Which parts of the repulsion open the window

Example 1: the nitronium ion with its N–O3 bond stretched to 2.30 Å, in 6-31G

The nitronium ion (NO₂⁺, SMILES O=[N+]=O, with its heavy atoms numbered from the left), with its N–O3 bond stretched from 1.09 to 2.30 Å. Its nuclei are fixed at these points, in Å:
O1 0 0 1.511
N 0 0 0.421
O3 0 0 −1.879
We keep 16 electrons in 24 localized RHF/6-31G orbitals, and freeze 6 core electrons. Filled in Hartree–Fock: 1 = sp(O1), 2 = σ(O1–N), 3 = πx(O1–N), 4 = πy(O1–N), 5 = sp(N), 6 = s(O3), 7 = px(O3), 8 = py(O3). Empty: 9 = σ*(O1–N), 10 = πx*(O1–N), 11 = πy*(O1–N), 12 = pz(O3). Outer (empty, and beyond the valence shells): 13–16 = s, px, py, pz on O1; 17–20 = s, px, py, pz on N; 21–24 = s, px, py, pz on O3.

H is the Hamiltonian in these orbitals, defined by its integrals rounded to doubles, and E₀ is its lowest singlet energy, in this finite basis and not the continuum. Energies are in millihartree, measured from the Hartree–Fock energy, rounded to −203.44492 hartree. Hartree–Fock means the solution that our iterations reach, which need not be the lowest. Bounds are proved, rounding errors included, and other numbers are only computed. The bounds are rounded outwards, and the windows between them come from the printed numbers. A solve can stop short of its optimum, usually by under 0.1 millihartree, so two solves of the same program can differ slightly.

A lower bound L comes from a semidefinite program that writes H − L as a sum of squares, plus terms that vanish at this electron number and spin. The P, Q and G conditions supply the squares O†O in which O is a sum of terms a_p a_q (P), of terms a†_p a†_q (Q), or of terms a†_p a_q and a constant (G). The T2′ condition supplies (C + u)†(C + u) + (C + v)(C + v)†, whose three-body parts cancel. Here C is a sum of cubic terms a†_p a_q a_r, and u and v are sums of single annihilators. The T1 condition supplies C†C + CC† with C a sum of terms a_p a_q a_r. For a singlet, T1 and T2′ each split by the spin of C, into a doublet and a quartet part. The quartet part of T2′ has no u or v, so it is plain T2. The dual program minimizes the energy over one- and two-electron density matrices that give the vanishing terms a zero mean and no allowed square a negative one. No real state need have these relaxed density matrices. A square's mean is a quadratic form in its coefficients, so each condition says that this form's matrix has no negative eigenvalue. To write it, we normal-order the terms with respect to Hartree–Fock, and count distinct products of spin-orbital operators as orthonormal.

In the tables of lower bounds, each row adds its own conditions to P, Q and G. T2′ there means its doublet part. Some rows restrict the index triples pqr of C, but not u and v. Occupied means filled in Hartree–Fock, and outer orbitals are the empty ones beyond the valence shells. Before the bound comes the lowest eigenvalue of the added matrix at the relaxed density matrices of P, Q and G (in the last row, of T1 and the T2 quartet at those of T2′), in thousandths. A negative eigenvalue is a violation, and any above −0.05 is shown as 0. Upper bounds come from selected-CI trial states of up to about a million determinants. For each state we try two or more choices of orbitals and starting point, suggested by a rough solve with the whole T2′ doublet, and keep the most promising. The number in brackets after each upper bound is the state's second-order perturbation correction, which estimates how far the bound is from the truth, unless the search has missed a lower state. Where a second-order correction has too many terms to sum, we estimate it from a random sample of them.

Write H as its Hartree–Fock energy plus F + V, where F is the Fock operator and V the repulsion, both normal-ordered with respect to Hartree–Fock. Without V the lower bound would be exact: the orbital energies have a gap of 434, and for any chemical potential μ in that gap, F − μ(N̂ − N) is a sum of squares, where N̂ counts the electrons and N is their number. To see what makes it inexact we now alter H, and let E₀ be the lowest singlet energy of each altered Hamiltonian.

First we raise the energy of every empty orbital in F by δ, which weakens the correlation. Let E₂ be the second-order (MP2) energy. From the second table on, the exponent is the power of E₂ that the window follows since the table before, wherever both windows exceed 0.02.

At δ = 1500, E₂ = −168.5 and E₀ ≤ −166.150 (−0.02).
conditions | T2′ triples | lowest eigenvalue | E₀ ≥ | window
P, Q and G alone | 0 | – | −189.845 | 23.695
T2 quartet | – | −2.4 | −175.812 | 9.662
T2′ with at most one outer index | 6912 | −6.1 | −168.874 | 2.724
T2′ in full | 13824 | −7.2 | −166.332 | 0.182
T2′, T1 and the T2 quartet | – | 0 | −166.332 | 0.182

At δ = 800, E₂ = −220.5 and E₀ ≤ −217.829 (−0.05).
conditions | T2′ triples | lowest eigenvalue | E₀ ≥ | window | exponent
P, Q and G alone | 0 | – | −251.710 | 33.881 | 1.3
T2 quartet | – | −4.6 | −233.379 | 15.550 | 1.8
T2′ with at most one outer index | 6912 | −10.5 | −223.415 | 5.586 | 2.7
T2′ in full | 13824 | −12.6 | −218.296 | 0.467 | 3.5
T2′, T1 and the T2 quartet | – | 0 | −218.295 | 0.466 | 3.5

At δ = 200, E₂ = −303.9 and E₀ ≤ −304.448 (−0.25).
conditions | T2′ triples | lowest eigenvalue | E₀ ≥ | window | exponent
P, Q and G alone | 0 | – | −363.051 | 58.603 | 1.7
T2 quartet | – | −12.0 | −340.037 | 35.589 | 2.6
T2′ with at most one outer index | 6912 | −26.3 | −319.625 | 15.177 | 3.1
T2′ in full | 13824 | −30.6 | −306.266 | 1.818 | 4.2
T2′, T1 and the T2 quartet | – | −0.2 | −306.266 | 1.818 | 4.2

At δ = 0, E₂ = −350.1 and E₀ ≤ −370.374 (−1.8).
conditions | T2′ triples | lowest eigenvalue | E₀ ≥ | window | exponent
P, Q and G alone | 0 | – | −492.497 | 122.123 | 5.2
T2 quartet | – | −34.2 | −468.153 | 97.779 | 7.1
T2′ with at most one outer index | 6912 | −71.6 | −413.047 | 42.673 | 7.3
T2′ in full | 13824 | −78.2 | −394.795 | 24.421 | 18.4
T2′, T1 and the T2 quartet | – | −8.8 | −390.056 | 19.682 | 16.8

At δ = −90, E₂ = −376.8 and E₀ ≤ −573.312 (−1.2).
conditions | T2′ triples | lowest eigenvalue | E₀ ≥ | window | exponent
P, Q and G alone | 0 | – | −720.873 | 147.561 | 2.6
T2 quartet | – | −39.6 | −693.572 | 120.260 | 2.8
T2′ with at most one outer index | 6912 | −58.5 | −637.570 | 64.258 | 5.6
T2′ in full | 13824 | −66.5 | −618.861 | 45.549 | 8.5
T2′, T1 and the T2 quartet | – | −25.3 | −608.634 | 35.322 | 8.0

Now we go back to the true F and V, but keep only some classes of V's terms. The class (pq|rs) holds the terms that move one electron from q to p and another from s to r, and their adjoints, where f is a filled orbital and e an empty one.
- (fe|fe): double excitations.
- (fe|ef): exchange between a hole and a particle.
- (ff|ee): attraction between a hole and a particle.
- (ff|ff): scattering of two holes.
- (ee|ee): scattering of two particles.
- (ff|fe): a hole making a particle–hole pair.
- (ee|fe): a particle making a particle–hole pair.
We start from all of them. Each round tries removing each class but the double excitations, and keeps the removal that leaves the narrowest T2′ window. We never keep the attraction without both kinds of scattering, which balance it. Before each result we give the first-order change in energy, from the previous trial state. The count of electrons is for the new trial state.

Round 1.
removed | first-order change | electrons in empty orbitals | E₀ ≤ | with P, Q and G, ≥ | window | lowest T2′ eigenvalue | with T2′, ≥ | window
(fe|ef) | −197.3 | 2.429 | −932.83 (−4.9) | −1266.73 | 333.90 | −230.3 | −984.55 | 51.72
(ff|ee) | 1315.6 | 0.059 | −169.91 (−0.01) | −174.88 | 4.97 | −0.8 | −170.99 | 1.08
(ff|ff) and (ff|ee) | 924.5 | 0.080 | −195.12 (−0.03) | −207.26 | 12.14 | −2.6 | −196.22 | 1.10
(ee|ee) and (ff|ee) | 935.8 | 0.079 | −194.31 (−0.03) | −205.59 | 11.28 | −2.0 | −195.39 | 1.08
(ff|fe) | 5.8 | 2.527 | −683.60 (−1.4) | −882.62 | 199.02 | −185.2 | −710.06 | 26.46
(ee|fe) | 44.8 | 2.697 | −659.29 (−1.3) | −902.57 | 243.28 | −155.7 | −738.17 | 78.88
We remove (ff|ee).

Round 2.
removed | first-order change | electrons in empty orbitals | E₀ ≤ | with P, Q and G, ≥ | window | lowest T2′ eigenvalue | with T2′, ≥ | window
(fe|ef) | −43.3 | 0.114 | −234.35 (−0.04) | −243.51 | 9.16 | −1.5 | −237.46 | 3.11
(ff|ff) | −21.3 | 0.080 | −195.12 (−0.03) | −207.26 | 12.14 | −2.6 | −196.22 | 1.10
(ee|ee) | −20.8 | 0.079 | −194.31 (−0.03) | −205.59 | 11.28 | −2.0 | −195.39 | 1.08
(ff|fe) | 1.7 | 0.061 | −171.94 (−0.02) | −177.79 | 5.85 | −0.9 | −173.00 | 1.06
(ee|fe) | 2.9 | 0.060 | −171.37 (−0.02) | −177.02 | 5.65 | −0.9 | −172.39 | 1.02
We remove (ee|fe).

Round 3.
removed | first-order change | electrons in empty orbitals | E₀ ≤ | with P, Q and G, ≥ | window | lowest T2′ eigenvalue | with T2′, ≥ | window
(fe|ef) | −44.2 | 0.117 | −237.48 (−0.05) | −247.93 | 10.45 | −2.3 | −240.59 | 3.11
(ff|ff) | −21.8 | 0.082 | −197.27 (−0.03) | −211.17 | 13.90 | −2.9 | −198.29 | 1.02
(ee|ee) | −21.1 | 0.080 | −196.13 (−0.03) | −208.40 | 12.27 | −2.4 | −197.08 | 0.95
(ff|fe) | 7.6 | 0.057 | −167.75 (−0.01) | −172.15 | 4.40 | −0.8 | −168.56 | 0.81
We remove (ff|fe).

Last, we sort V's terms by how local they are. Put each empty orbital with the filled orbital that it has the largest exchange integral with. That gives the domains {1, 13, 16}, {2, 9}, {3, 10, 14, 18}, {4, 11, 15, 19}, {5, 17, 20}, {6, 12, 21, 24}, {7, 22} and {8, 23}, each with one pair of electrons. We keep all of F. The only terms that the last row lacks are those that transfer two electrons between domains.
terms kept | first-order change | electrons in empty orbitals | E₀ ≤ | with P, Q and G, ≥ | window | lowest T2′ eigenvalue | with T2′, ≥ | window
all four indices in one domain | – | 0.225 | −151.90 (0.00) | −152.16 | 0.26 | −1.2 | −151.91 | 0.01
also those that leave each electron in its own domain | 2.7 | 2.200 | −435.68 (−0.10) | −463.57 | 27.89 | −54.2 | −441.33 | 5.65
also those that swap electrons between two domains | 139.0 | 1.236 | −315.72 (−0.08) | −389.74 | 74.02 | −60.2 | −332.54 | 16.82
also those that transfer one electron in all | −1.3 | 1.250 | −344.68 (−0.44) | −457.36 | 112.68 | −114.5 | −369.04 | 24.36

Example 2: the cyanate ion with its C–O bond stretched to 2.05 Å, in 6-31G

The definitions and methods carry over from above, with every symbol now referring to this example.

The cyanate ion (CNO⁻, SMILES N#C[O-]), with its C–O bond stretched from 1.21 to 2.05 Å. Its nuclei are fixed at these points, in Å:
N 0 0 −1.56
C 0 0 −0.392
O 0 0 1.658
We keep 16 electrons in 24 localized RHF/6-31G orbitals, and freeze 6 core electrons. Filled in Hartree–Fock: 1 = sp(N), 2 = σ(N–C), 3 = πx(N–C), 4 = πy(N–C), 5 = σ(C–O), 6 = s(O), 7 = px(O), 8 = py(O). Empty: 9 = σ*(N–C), 10 = πx*(N–C), 11 = πy*(N–C), 12 = σ*(C–O). Outer (empty, and beyond the valence shells): 13–16 = s, px, py, pz on N; 17–20 = s, px, py, pz on C; 21–24 = s, px, py, pz on O.

Energies are in millihartree, measured from the Hartree–Fock energy, rounded to −166.97076 hartree.

In the tables of lower bounds, each row adds its own conditions to P, Q and G. Before the bound comes the lowest eigenvalue of the added matrix at the relaxed density matrices of P, Q and G, in thousandths.

Write H as its Hartree–Fock energy plus F + V, where F is the Fock operator and V the repulsion, both normal-ordered with respect to Hartree–Fock. Without V the lower bound would be exact: the orbital energies have a gap of 553, and for any chemical potential μ in that gap, F − μ(N̂ − N) is a sum of squares, where N̂ counts the electrons and N is their number.

First we raise the energy of every empty orbital in F by δ, which weakens the correlation.

At δ = 1500, E₂ = −140.7 and E₀ ≤ −142.114 (−0.03).
conditions | T2′ triples | lowest eigenvalue | E₀ ≥ | window
P, Q and G alone | 0 | – | −168.362 | 26.248
T2 quartet | – | −2.1 | −154.010 | 11.896
T2′ with p empty and q and r occupied, or the reverse | 3072 | −4.3 | −150.229 | 8.115
T2′ in full | 13824 | −6.8 | −142.304 | 0.190

At δ = 500, E₂ = −218.1 and E₀ ≤ −224.895 (−0.23).
conditions | T2′ triples | lowest eigenvalue | E₀ ≥ | window | exponent
P, Q and G alone | 0 | – | −271.903 | 47.008 | 1.3
T2 quartet | – | −6.3 | −249.978 | 25.083 | 1.7
T2′ with p empty and q and r occupied, or the reverse | 3072 | −12.4 | −248.163 | 23.268 | 2.4
T2′ in full | 13824 | −19.4 | −225.906 | 1.011 | 3.8

At δ = 300, E₂ = −246.3 and E₀ ≤ −257.495 (−0.43).
conditions | T2′ triples | lowest eigenvalue | E₀ ≥ | window | exponent
P, Q and G alone | 0 | – | −314.814 | 57.319 | 1.6
T2 quartet | – | −9.5 | −290.200 | 32.705 | 2.2
T2′ with p empty and q and r occupied, or the reverse | 3072 | −17.8 | −290.091 | 32.596 | 2.8
T2′ in full | 13824 | −27.8 | −259.232 | 1.737 | 4.5

At δ = 0, E₂ = −308.6 and E₀ ≤ −343.924 (−1.7).
conditions | T2′ triples | lowest eigenvalue | E₀ ≥ | window | exponent
P, Q and G alone | 0 | – | −440.178 | 96.254 | 2.3
T2 quartet | – | −25.7 | −411.978 | 68.054 | 3.2
T2′ with p empty and q and r occupied, or the reverse | 3072 | −39.6 | −421.067 | 77.143 | 3.8
T2′ in full | 13824 | −71.5 | −351.187 | 7.263 | 6.3

At δ = −200, E₂ = −377.1 and E₀ ≤ −647.033 (−10.4).
conditions | T2′ triples | lowest eigenvalue | E₀ ≥ | window | exponent
P, Q and G alone | 0 | – | −834.520 | 187.487 | 3.3
T2 quartet | – | −59.2 | −805.716 | 158.683 | 4.2
T2′ with p empty and q and r occupied, or the reverse | 3072 | −22.1 | −825.375 | 178.342 | 4.2
T2′ in full | 13824 | −148.0 | −717.619 | 70.586 | 11.3

Now we go back to the true F and V, but keep only some classes of V's terms.
We start from all of them.

Round 1.
removed | first-order change | electrons in empty orbitals | E₀ ≤ | with P, Q and G, ≥ | window | lowest T2′ eigenvalue | with T2′, ≥ | window
(fe|ef) | −178.1 | 1.876 | −783.32 (−11.8) | −1170.44 | 387.12 | −277.1 | −838.48 | 55.16
(ff|ee) | 534.9 | 0.066 | −157.40 (−0.04) | −162.89 | 5.49 | −1.1 | −158.68 | 1.28
(ff|ff) and (ff|ee) | 392.3 | 0.089 | −180.02 (−0.08) | −193.21 | 13.19 | −3.4 | −181.38 | 1.36
(ee|ee) and (ff|ee) | 388.8 | 0.090 | −181.16 (−0.08) | −194.08 | 12.92 | −3.2 | −182.57 | 1.41
(ff|fe) | 25.7 | 2.466 | −416.12 (−2.3) | −716.34 | 300.22 | −202.4 | −495.09 | 78.97
(ee|fe) | 60.1 | 1.700 | −398.22 (−2.5) | −712.51 | 314.29 | −194.0 | −490.71 | 92.49
We remove (ff|ee).

Round 2.
removed | first-order change | electrons in empty orbitals | E₀ ≤ | with P, Q and G, ≥ | window | lowest T2′ eigenvalue | with T2′, ≥ | window
(fe|ef) | −37.9 | 0.121 | −211.27 (−0.09) | −221.05 | 9.78 | −1.4 | −214.73 | 3.46
(ff|ff) | −19.2 | 0.089 | −180.02 (−0.08) | −193.21 | 13.19 | −3.4 | −181.38 | 1.36
(ee|ee) | −20.0 | 0.090 | −181.16 (−0.08) | −194.08 | 12.92 | −3.2 | −182.57 | 1.41
(ff|fe) | 1.5 | 0.068 | −160.14 (−0.05) | −166.65 | 6.51 | −1.3 | −161.42 | 1.28
(ee|fe) | 4.8 | 0.066 | −158.52 (−0.04) | −164.89 | 6.37 | −1.3 | −159.70 | 1.18
We remove (ee|fe).

Last, we sort V's terms by how local they are. Put each empty orbital with the filled orbital that it has the largest exchange integral with. That gives the domains {1, 13, 16}, {2, 9}, {3, 10, 14, 18}, {4, 11, 15, 19}, {5, 17, 20}, {6, 12, 21, 24}, {7, 22} and {8, 23}, each with one pair of electrons.
terms kept | first-order change | electrons in empty orbitals | E₀ ≤ | with P, Q and G, ≥ | window | lowest T2′ eigenvalue | with T2′, ≥ | window
all four indices in one domain | – | 0.169 | −110.60 (0.00) | −110.90 | 0.30 | −2.5 | −110.62 | 0.02
also those that leave each electron in its own domain | 0.6 | 1.183 | −242.60 (−0.11) | −269.06 | 26.46 | −29.7 | −245.82 | 3.22
also those that swap electrons between two domains | 89.5 | 0.231 | −232.40 (−0.03) | −268.06 | 35.66 | −32.4 | −233.41 | 1.01
also those that transfer one electron in all | −1.5 | 0.317 | −294.45 (−0.64) | −391.32 | 96.87 | −59.3 | −300.74 | 6.29

Example 3: nitroxyl with its O–N–H angle at 95°, in 6-31G

The definitions and methods carry over from above, with every symbol now referring to this example.

Nitroxyl (HNO, SMILES N=O), with its O–N–H angle set to 95°. Its nuclei are fixed at these points, in Å:
N −0.008 0.598 0
O −0.125 −0.597 0
H 1.054 0.588 0
We keep 12 electrons in 18 localized RHF/6-31G orbitals, and freeze 4 core electrons. Filled in Hartree–Fock: 1 = sp(N), 2 = σ(N–O), 3 = πz(N–O), 4 = σ(N–H), 5 = sp(O), 6 = p(O). Empty: 7 = σ*(N–O), 8 = πz*(N–O), 9 = σ*(N–H). Outer (empty, and beyond the valence shells): 10–13 = s, px, py, pz on N; 14–17 = s, px, py, pz on O; 18 = s on H.

Energies are in millihartree, measured from the Hartree–Fock energy, rounded to −129.69848 hartree.

In the tables of lower bounds, each row adds its own conditions to P, Q and G. Before the bound comes the lowest eigenvalue of the added matrix at the relaxed density matrices of P, Q and G, in thousandths.

Write H as its Hartree–Fock energy plus F + V, where F is the Fock operator and V the repulsion, both normal-ordered with respect to Hartree–Fock. Without V the lower bound would be exact: the orbital energies have a gap of 518, and for any chemical potential μ in that gap, F − μ(N̂ − N) is a sum of squares, where N̂ counts the electrons and N is their number.

First we raise the energy of every empty orbital in F by δ, which weakens the correlation.

At δ = 1500, E₂ = −118.0 and E₀ ≤ −118.523 (0.00).
conditions | T2′ triples | lowest eigenvalue | E₀ ≥ | window
P, Q and G alone | 0 | – | −139.014 | 20.491
T2 quartet | – | −1.6 | −127.233 | 8.710
T2′ with p occupied | 1944 | −4.0 | −122.672 | 4.149
T2′ in full | 5832 | −4.7 | −118.653 | 0.130

At δ = 500, E₂ = −177.8 and E₀ ≤ −181.097 (−0.03).
conditions | T2′ triples | lowest eigenvalue | E₀ ≥ | window | exponent
P, Q and G alone | 0 | – | −215.064 | 33.967 | 1.2
T2 quartet | – | −4.1 | −198.323 | 17.226 | 1.7
T2′ with p occupied | 1944 | −9.8 | −192.657 | 11.560 | 2.5
T2′ in full | 5832 | −11.5 | −181.645 | 0.548 | 3.5

At δ = 150, E₂ = −218.0 and E₀ ≤ −226.317 (−0.07).
conditions | T2′ triples | lowest eigenvalue | E₀ ≥ | window | exponent
P, Q and G alone | 0 | – | −272.288 | 45.971 | 1.5
T2 quartet | – | −6.5 | −252.859 | 26.542 | 2.1
T2′ with p occupied | 1944 | −16.1 | −247.035 | 20.718 | 2.9
T2′ in full | 5832 | −18.6 | −227.516 | 1.199 | 3.8

At δ = 0, E₂ = −242.3 and E₀ ≤ −256.542 (−0.13).
conditions | T2′ triples | lowest eigenvalue | E₀ ≥ | window | exponent
P, Q and G alone | 0 | – | −315.177 | 58.635 | 2.3
T2 quartet | – | −9.0 | −293.172 | 36.630 | 3.0
T2′ with p occupied | 1944 | −22.8 | −286.945 | 30.403 | 3.6
T2′ in full | 5832 | −26.9 | −258.527 | 1.985 | 4.8

At δ = −100, E₂ = −262.3 and E₀ ≤ −310.720 (−0.39).
conditions | T2′ triples | lowest eigenvalue | E₀ ≥ | window | exponent
P, Q and G alone | 0 | – | −396.762 | 86.042 | 4.8
T2 quartet | – | −16.8 | −369.197 | 58.477 | 5.9
T2′ with p occupied | 1944 | −38.5 | −364.857 | 54.137 | 7.3
T2′ in full | 5832 | −57.2 | −317.011 | 6.291 | 14.5

Now we go back to the true F and V, but keep only some classes of V's terms.
We start from all of them.

Round 1.
removed | first-order change | electrons in empty orbitals | E₀ ≤ | with P, Q and G, ≥ | window | lowest T2′ eigenvalue | with T2′, ≥ | window
(fe|ef) | −122.4 | 0.975 | −545.10 (−1.2) | −737.44 | 192.34 | −115.0 | −559.99 | 14.89
(ff|ee) | 333.4 | 0.045 | −124.12 (0.00) | −128.17 | 4.05 | −1.0 | −124.84 | 0.72
(ff|ff) and (ff|ee) | 244.4 | 0.060 | −141.40 (−0.01) | −151.24 | 9.84 | −2.2 | −142.12 | 0.72
(ee|ee) and (ff|ee) | 242.8 | 0.060 | −141.77 (−0.01) | −150.55 | 8.78 | −2.0 | −142.49 | 0.72
(ff|fe) | 2.4 | 0.326 | −278.47 (−0.29) | −409.99 | 131.52 | −84.4 | −290.32 | 11.85
(ee|fe) | 20.4 | 0.291 | −267.08 (−0.20) | −404.82 | 137.74 | −86.5 | −280.24 | 13.16
We remove (ff|ee).

Round 2.
removed | first-order change | electrons in empty orbitals | E₀ ≤ | with P, Q and G, ≥ | window | lowest T2′ eigenvalue | with T2′, ≥ | window
(fe|ef) | −29.7 | 0.081 | −166.15 (−0.01) | −172.65 | 6.50 | −1.2 | −167.94 | 1.79
(ff|ff) | −14.8 | 0.060 | −141.40 (−0.01) | −151.24 | 9.84 | −2.2 | −142.12 | 0.72
(ee|ee) | −15.1 | 0.060 | −141.77 (−0.01) | −150.55 | 8.78 | −2.0 | −142.49 | 0.72
(ff|fe) | 0.5 | 0.047 | −126.70 (0.00) | −131.48 | 4.78 | −1.1 | −127.42 | 0.72
(ee|fe) | 2.2 | 0.046 | −125.80 (0.00) | −130.65 | 4.85 | −1.1 | −126.48 | 0.68
We remove (ee|fe).

Round 3.
removed | first-order change | electrons in empty orbitals | E₀ ≤ | with P, Q and G, ≥ | window | lowest T2′ eigenvalue | with T2′, ≥ | window
(fe|ef) | −31.0 | 0.086 | −170.35 (−0.01) | −178.45 | 8.10 | −2.3 | −172.18 | 1.83
(ff|ff) | −15.2 | 0.062 | −143.71 (−0.01) | −155.45 | 11.74 | −2.4 | −144.39 | 0.68
(ee|ee) | −15.5 | 0.062 | −143.90 (−0.01) | −154.13 | 10.23 | −2.3 | −144.55 | 0.65
(ff|fe) | 6.3 | 0.043 | −122.80 (0.00) | −126.54 | 3.74 | −0.9 | −123.34 | 0.54
We remove (ff|fe).

Last, we sort V's terms by how local they are. Put each empty orbital with the filled orbital that it has the largest exchange integral with. That gives the domains {1, 10–12}, {2, 7}, {3, 8, 13, 17}, {4, 9, 18}, {5, 14, 16} and {6, 15}, each with one pair of electrons.
terms kept | first-order change | electrons in empty orbitals | E₀ ≤ | with P, Q and G, ≥ | window | lowest T2′ eigenvalue | with T2′, ≥ | window
all four indices in one domain | – | 0.180 | −112.91 (0.00) | −113.57 | 0.66 | −2.9 | −112.93 | 0.02
also those that leave each electron in its own domain | −0.9 | 0.193 | −206.79 (0.00) | −224.43 | 17.64 | −28.8 | −207.44 | 0.65
also those that swap electrons between two domains | 13.8 | 0.217 | −205.39 (0.00) | −231.08 | 25.69 | −19.7 | −206.12 | 0.73
also those that transfer one electron in all | 2.2 | 0.226 | −238.48 (−0.05) | −284.81 | 46.33 | −25.8 | −239.80 | 1.32